A four-state model of the kinetic energy of H₂BO, bounded by hand

H₂BO is planar (yz), with B–O in that order along the twofold axis z. It has B–H = 1.23 Å, B–O = 1.28 Å and ∠HBO = 121°. Take the Coulomb Hamiltonian Ĥ of 7 electrons (8 more are frozen) in 8 orbitals: 5a₁² 1b₁² 1b₂² 2b₂¹ of Hartree–Fock (ROHF) in cc-pVDZ, and the 4 virtual combinations closest to the STO-3G space. A is the kinetic energy, ½Σp² over the 7 active electrons (in Eh).

Keep only the ROHF determinant Φ and the normalized parts 1b₁ 1b₂ → 2b₂ 2b₁ of ĤΦ, 1b₁ → 2b₁ of AΦ and 5a₁ 1b₁ → 2b₁ 7a₁ of ĤΦ. In that order, rounding defines a finite model. With rows separated by semicolons, the energy above Φ's, in 0.01 Eh, is
H = [0, 6, 0, 10; 6, 60, −8, 4; 0, −8, 57, −15; 10, 4, −15, 157],
and A = 10.728 + 0.1B, with
B = [0, 0, 12, 0; 0, 14, 3, 0; 12, 3, −4, 7; 0, 0, 7, 18].
Enclose ⟨B⟩ in the lowest eigenvector ψ of H, whose eigenvalue is E₀. Bounds are rounded outwards.

The bounds on s² and 2sΔ, and the second proof's energy U, are rounded up before they are used. Widths and the percentage come from the printed numbers.

Without its first row and column, H has Gershgorin discs that start at 60 − 8 − 4 = 48, 57 − 8 − 15 = 34 and 157 − 4 − 15 = 138. By interlacing, its second eigenvalue is at least β = 34. The discs of B give −26 ≤ B ≤ 25. A trial vector with mean energy U and variance σ² is within an angle of ψ whose sine s obeys s² ≤ σ²/(σ² + (β − U)²). If B has mean b and variance Δ² in it, splitting ψ along and across it gives b − 2sΔ − s²(b + 26) ≤ ⟨B⟩ ≤ b + 2sΔ + s²(25 − b).

Φ itself has U = b = 0, σ² = 6² + 10² = 136 and Δ² = 12² = 144. So s² ≤ 136/(136 + 34²) ≈ 0.106, 2sΔ ≤ 7.82, and ⟨B⟩ lies in [−11, 11].

First-order perturbation theory gives (1, −6/60, 0/57, −10/157), and 20 times that rounds to v = (20, −2, 0, −1). Then v·v = 405, Hv = (−22, −4, 31, 35) and Bv = (0, −28, 227, −18), so U = −467/405 ≈ −1.15309, σ² = 2686/405 − U² ≈ 5.3025, b = 74/405 ≈ 0.183 and Δ² = 52637/405 − b² ≈ 129.9. So s² ≤ 5.3025/(5.3025 + 35.153²) ≈ 0.00428, 2sΔ ≤ 1.50, and ⟨B⟩ lies in [−1.5, 1.8].

Correcting each entry but the first by its residual over H_ii − U gives (20, −2 + 6.3/61.2, −31/58.2, −1 − 33.8/158.2), and 5 times that rounds to v = (100, −9, −3, −6). Then v·v = 10126, Hv = (−114, 60, −9, 67) and Bv = (−36, −135, 1143, −129), so U = −12315/10126 ≈ −1.216176, σ² = 21166/10126 − U² ≈ 0.61118, b = −5040/10126 ≈ −0.498 and Δ² = 1342611/10126 − b² ≈ 132.3. So s² ≤ 0.61118/(0.61118 + 35.216²) ≈ 0.000493, 2sΔ ≤ 0.511, and ⟨B⟩ lies in [−1.1, 0.1].

A second proof needs no gap. If H + λB − L is positive, its mean in ψ gives λ⟨B⟩ ≥ L − E₀ ≥ L − U, with U = −1.2161 from the last v. Each L is just under the lowest eigenvalue of H + λB, found numerically, at the best of 12 round λ of each sign. For λ = 0.05 and L = −1.2507 that matrix is [1.2507, 6, 0.6, 10; 6, 61.9507, −7.85, 4; 0.6, −7.85, 58.0507, −14.65; 10, 4, −14.65, 159.1507]. Eliminating from the last row up, exactly but shown rounded, leaves [0.62236, 5.74867, 1.52051; 5.74867, 61.85017, −7.4818; 1.52051, −7.4818, 56.70215], then [0.58159, 5.9493; 5.9493, 60.86295], and finally 0.58159 − 5.9493²/60.86295 ≈ 5×10⁻⁵. All pivots are positive, so ⟨B⟩ ≥ (−1.2507 + 1.2161)/0.05 = −0.692.

For λ = −0.05 and L = −1.2045 that matrix is [1.2045, 6, −0.6, 10; 6, 60.5045, −8.15, 4; −0.6, −8.15, 58.4045, −15.35; 10, 4, −15.35, 157.3045]. Eliminating from the last row up, exactly but shown rounded, leaves [0.56879, 5.74572, 0.37581; 5.74572, 60.40279, −7.75967; 0.37581, −7.75967, 56.90662], then [0.56631, 5.79696; 5.79696, 59.34469], and finally 0.56631 − 5.79696²/59.34469 ≈ 4×10⁻⁵. All pivots are positive, so ⟨B⟩ ≤ (−1.2045 + 1.2161)/(−0.05) = −0.232.

The second proof's interval is 2.6 times narrower than the first proof's best. Together they put ⟨B⟩ in [−0.692, −0.232], and this model's ⟨A⟩ in [10.6588, 10.7048] Eh. Diagonalization (uncertified) gives E₀ = −1.2220, a second eigenvalue of 49.9 against β = 34, and ⟨B⟩ = −0.462, of whose size the width is 99.6%. With all ²B₂ states of these orbitals, ⟨A⟩ would be 10.69; the bounds cover neither the truncation nor the rounding.